Casimir bounds for Fe₈ as a pair of butterflies linked at the bodies

All 8 sites are Fe³⁺ (s = 5/2). H = Σ J Sᵢ·Sⱼ over 12 bonds (model values, cm⁻¹):
J = 60 on 1–3, 1–4, 2–3, 2–4, 5–7, 5–8, 6–7, 6–8
J = 10 on 1–2, 1–5, 2–6, 5–6
Bound E₀, the lowest of its 1,679,616 energies, by splitting H into solvable pieces.

Bounds are rounded outwards (lower ones down, upper ones up). Gaps, the slack and its shares come from the printed numbers.

If H is a sum of pieces, E₀ is at least the sum of their lowest eigenvalues. S(A) sums the spins on the sites A, so S(A)² = Σ s(s+1) + 2Σ Sᵢ·Sⱼ. Two such spins of sizes a and b, coupled to c (written a ⊗ b → c), have S(A)·S(B) = [c(c+1) − a(a+1) − b(b+1)]/2. Images are under the 16 symmetries generated by (7 8), (3 4), (1 2)(5 6) and (1 5)(2 6)(3 7)(4 8).

Minimizing each bond, E₀ ≥ −4×10×(5/2)×(5/2 + 1) − 8×60×(5/2)×(5/2 + 1) = −4550. That would need S₁·S(2,3,4,5) = −4×8.75 = −35, below its minimum −27.5.

A star is a site with some of its neighbours. A linear program shares the couplings among stars:
  5 S₁·S(2,3,4,5) ≥ −5×(5/2)×(10 + 1) = −137.5; likewise S₂·S(1,3,4,6), S₅·S(1,6,7,8) and S₆·S(2,5,7,8)
  55 S₁·S(3,4) ≥ −55×(5/2)×(5 + 1) = −825; likewise S₂·S(3,4), S₅·S(7,8) and S₆·S(7,8)
Pairs in several pieces get their full J: 2×5 = 10 on 1–2, 1–5; 55 + 5 = 60 on 1–3 (and pairs equivalent by symmetry). So E₀ ≥ −4×137.5 − 4×825 = −3850. No weights do better: ⟨Sᵢ·Sⱼ⟩ = −6.25 on 1–2, 1–5, 2–6, 5–6; −7.5 on 1–3, 1–4, 2–3, 2–4, 5–7, 5–8, 6–7, 6–8 obeys all such inequalities at this energy. But it makes S(1,2,3)² = 26.25 + 2×(−6.25 − 2×7.5) = −16.25, below its minimum 0.75.

Adding triangles:
  5 S₁·S(3,4,5) ≥ −5×(5/2)×(15/2 + 1) = −106.25; likewise S₂·S(3,4,6), S₅·S(1,7,8) and S₆·S(2,7,8)
  50 S₁·S(3,4) ≥ −50×(5/2)×(5 + 1) = −750; likewise S₂·S(3,4), S₅·S(7,8) and S₆·S(7,8)
  2.5 S(1,2,3)² ≥ 2.5×(1/2)×(3/2) = 1.875; likewise S(1,2,4)², S(5,6,7)² and S(5,6,8)²
Pairs in several pieces get their full J: 2×5 = 10 on 1–2, 1–5; 50 + 2×5 = 60 on 1–3 (and pairs equivalent by symmetry). Subtract the squares' s(s+1) terms, 30×8.75 = 262.5. So E₀ ≥ −4×106.25 − 4×750 + 4×1.875 − 262.5 = −3680. Bicliques such as S(1,2)·S(3,4) gain nothing.

S(A)², S(B)² and S(A)·S(B) commute, so mixed pieces are solvable too, bonded or not:
  5 S₁·S(3,4,5) ≥ −5×(5/2)×(15/2 + 1) = −106.25; likewise S₂·S(3,4,6), S₅·S(1,7,8) and S₆·S(2,7,8)
  55 S₃·S(1,2) + 2.5 S(1,2)² is least at 5/2 ⊗ 5 → 5/2: 55×(−15) + 2.5×30 = −750 [4 images]
Pairs in several pieces get their full J: 2×5 = 10 on 1–2, 1–5; 55 + 5 = 60 on 1–3 (and pairs equivalent by symmetry). Subtract the squares' s(s+1) terms, 20×8.75 = 175. So E₀ ≥ −4×106.25 − 4×750 − 175 = −3600.

Any state's mean energy bounds E₀ from above. A collinear state with 3, 4, 5, 6 down frustrates 1–2, 5–6 and gives −8×375 − 2×62.5 + 2×62.5 = −3000. In a coupled state Sᵢ acts as gᵢS(A) (projection theorem), with g = 1 at first. Joining A to B adds the energy K times the product S(A)·S(B), where K = Σ J gᵢgⱼ over the bonds between them:
  Align S(1,2) to 5: g = 1/2, inner bonds 10×6.25 = 62.5.
  Align S(3,4) to 5: g = 1/2.
  Align S(5,6) to 5: g = 1/2, inner bonds 10×6.25 = 62.5.
  Align S(7,8) to 5: g = 1/2.
  S(5,6) with S(7,8), 5 ⊗ 5 → 0: product (0 − 30 − 30)/2 = −30, K = 4×60×(1/2)×(1/2) = 60, energy −1800.
  S(1,2) with S(3,4), 5 ⊗ 5 → 0: product (0 − 30 − 30)/2 = −30, K = 4×60×(1/2)×(1/2) = 60, energy −1800.
So E₀ ≤ 2×62.5 − 2×1800 = −3475, with S = 0.

method | certified E₀ | relative gap to −3524.9
12 bonds | ≥ −4550.0 | 29%
+ 48 stars | ≥ −3850.0 | 9.2%
+ 4 triangles | ≥ −3680.0 | 4.4%
+ 3 bicliques | ≥ −3680.0 | 4.4%
8 pieces as above | ≥ −3600.0 | 2.1%
SDP, ⟨O†O⟩ ≥ 0 for O linear in the spins (7 moments, <0.1 s) | ≥ −4200.1 | 19%
SDP, O quadratic (67 moments, <0.1 s) | ≥ −3530.5 | 0.16%
collinear | ≤ −3000.0 | 15%
coupled | ≤ −3475.0 | 1.4%
matrix-product state (26 multiplets kept, S = 0, 0.5 s) | ≤ −3524.9 | 0

Uncertified ⟨Sᵢ·Sⱼ⟩, averaged over images, in the matrix-product state (coupled state in brackets): 6.24 (6.25) on 1–2, −7.43 (−7.50) on 1–3, −4.16 (0.00) on 1–5. The last split's slack, −3524.9 + 3600 = 75.1, divides among its pieces by how far their means in that state (from unrounded correlations) exceed their minima:
piece | mean | minimum | share with images
5 S₁·S(3,4,5) | −95.1 | −106.25 | 59%
55 S₃·S(1,2) + 2.5 S(1,2)² | −742.4 | −750 | 40%
Rounding makes the shares total 99%.